Bounds on the magnetization of the t–J model on a chain with four-rings, hexagons and five sites per cell at n = 4/5

Spin-½ electrons move on an infinite one-dimensional lattice with sites A, B, C, D and E in each cell, and the operators c are projected so that no site is doubly occupied. Each cell's bonds, with the far end's cell offset in brackets, are of four types:
  α: A–D
  β: B–C, C–E
  γ: B–D, E–D(1)
  δ: B–C(1), C–E(1)
Coordination numbers are 1 for A, 3 for B, D and E, and 4 for C.

  H = Σ_bonds [−t T_ij + J(S_i·S_j − (1/4) n_i n_j)],

with T_ij = Σ_σ (c†_iσ c_jσ + h.c.), n_i = n_i↑ + n_i↓ and S_i the spin at i. Here t = 1 and J = 1. There are n = 4/5 electrons per site, or 4 per cell. Let m be twice the total Sᶻ per site, and e(m) the lowest energy per site at that m. How large can m be in a ground state, with and without a field term −b m?

Bounds are rounded outwards (lower ones down, upper ones up), and the lines' intercepts down. Percentages come from the printed numbers, and the percentage of saturation is rounded up.

Lower bounds come from Anderson's argument. In a symmetry-averaged state equivalent terms have equal means, so one cell of H − μ Σ n_i − 2bSᶻ has the same mean as any cluster operator h with the same total coefficient for each type of term. That mean is at least the lowest level of h over all particle numbers. The equivalent sites are B ~ E. The coefficients are optimized on the sites A0 B0 C0 D0 C1, and then on B0 C0 D0 E0 A1 B1 C1 D1 E1, there with T_ij and S_i·S_j allowed on further pairs, in 6 s a point. Sites are named by position, so B1 is site B of cell 1. Upper bounds are from matrix-product states of bond dimension up to 56. The gap between the two is given relative to the energy 0.700 that the lowest trial state gains over uncorrelated sites, filled at random. These have energy −0.224.

At m = 1/5, with sites numbered from 1 as listed, the coefficients on five sites, at μ = 0.59 and b = 0.39, round to
  h = −T_14 − 2 T_23 − 2 T_24 − 2 T_25 + S_1·S_4 + 2 S_2·S_3 + 2 S_2·S_4 + 2 S_2·S_5 − 0.25 n_1 n_4 − 0.5 n_2 n_3 − 0.5 n_2 n_4 − 0.5 n_2 n_5 − 0.59 n_1 − 1.18 n_2 − 0.3 n_3 − 0.29 n_5 − 0.59 n_4 − 0.78 Sᶻ_1 − 1.56 Sᶻ_2 − 0.39 Sᶻ_3 − 0.39 Sᶻ_5 − 0.78 Sᶻ_4.
With 0, 1, 2, … electrons the lowest levels are about 0.00, −4.88, −6.75, −8.06, −8.209, −7.92. The proved minimum gives e ≥ [−8.2087 + 0.59 × 4 + 0.39]/5 ≥ −1.092.

At m = 2/3, the coefficients on five sites, at μ = 0.85 and b = 0.95, round to
  h = −T_14 − 2 T_23 − 2 T_24 − 2 T_25 + S_1·S_4 + 2 S_2·S_3 + 2 S_2·S_4 + 2 S_2·S_5 − 0.25 n_1 n_4 − 0.5 n_2 n_3 − 0.5 n_2 n_4 − 0.5 n_2 n_5 − 0.85 n_1 − 1.7 n_2 − 0.42 n_3 − 0.43 n_5 − 0.85 n_4 − 1.9 Sᶻ_1 − 3.8 Sᶻ_2 − 0.95 Sᶻ_3 − 0.95 Sᶻ_5 − 1.9 Sᶻ_4.
The levels are about 0.00, −6.11, −8.64, −9.65, −10.356, −10.347. The proved minimum gives e ≥ [−10.3557 + 0.85 × 4 + 0.95 × 10/3]/5 ≥ −0.758.

The table's other lower bounds, including all those on 9 sites, come from separate certificates that are not shown. Unless stated otherwise, what follows uses the better lower bound in each row. Full polarization is m = 4/5. Each certificate holds at every m, as a line of slope b below e(m).
m | lower bound, 5 sites | lower bound, 9 sites | upper bound | gap | the better bound's line
0 | −1.152 | −1.025 | −0.924 | 14% | −1.025
1/5 | −1.092 | −1.006 | −0.893 | 16% | −1.047 + 0.205m
2/5 | −0.989 | −0.924 | −0.825 | 14% | −1.224 + 0.749m
8/15 | −0.881 | −0.810 | −0.729 | 12% | −1.306 + 0.929m
3/5 | −0.820 | −0.745 | −0.673 | 10% | −1.368 + 1.038m
2/3 | −0.758 | −0.673 | −0.612 | 8.7% | −1.435 + 1.142m
4/5 | −0.628 | −0.510 | −0.461 | 7.0% | –
At full polarization any large enough b will do, so no line is listed.

Without a field, no line may lie above a trial energy at the ground state's m. Here the state with m = 0 reaches −0.924, so m ≤ (−0.924 + 1.224)/0.749 ≤ 0.41. That is 52% of saturation at most. By convexity and spin reversal e(0) is the minimum, so full polarization costs at least −0.510 + 0.924 = 0.414 and at most −0.461 + 1.025 = 0.564 per site. To beat the state with m = 8/15, saturation needs b ≥ (−0.510 + 0.729)/(4/15) ≥ 0.821.

In a field, m minimizes e − bm. A line a + sm and a trial value Φ of e − bm then require a + (s − b)m ≤ Φ.
  At b = 0.2 the state with m = 1/5 reaches −0.933, so m ≤ (−0.933 + 1.306)/(0.929 − 0.2) ≤ 0.52.
  At b = 0.5 the state with m = 2/5 reaches −1.025, so m ≤ (−1.025 + 1.368)/(1.038 − 0.5) ≤ 0.64.
  At b = 0.7 the state with m = 2/5 reaches −1.105, so m ≥ (−1.105 + 1.047)/(0.205 − 0.7) ≥ 0.11 and m ≤ (−1.105 + 1.435)/(1.142 − 0.7) ≤ 0.75.
  At b = 0.9 the state with m = 3/5 reaches −1.213, so m ≥ (−1.213 + 1.047)/(0.205 − 0.9) ≥ 0.23.

Convexity also brackets the field that holds a given m between chords (lower limits under 0.01 are left out):
  m = 1/5: b ≤ (−0.729 + 1.006)/(1/3) ≤ 0.84
  m = 2/5: b ≤ (−0.461 + 0.924)/0.4 ≤ 1.16
  m = 8/15: b ≥ (−0.810 + 0.893)/(1/3) ≥ 0.24 and b ≤ (−0.461 + 0.810)/(4/15) ≤ 1.31
  m = 3/5: b ≥ (−0.745 + 0.825)/0.2 ≥ 0.40 and b ≤ (−0.461 + 0.745)/0.2 ≤ 1.42
  m = 2/3: b ≥ (−0.673 + 0.825)/(4/15) ≥ 0.57 and b ≤ (−0.461 + 0.673)/(2/15) ≤ 1.59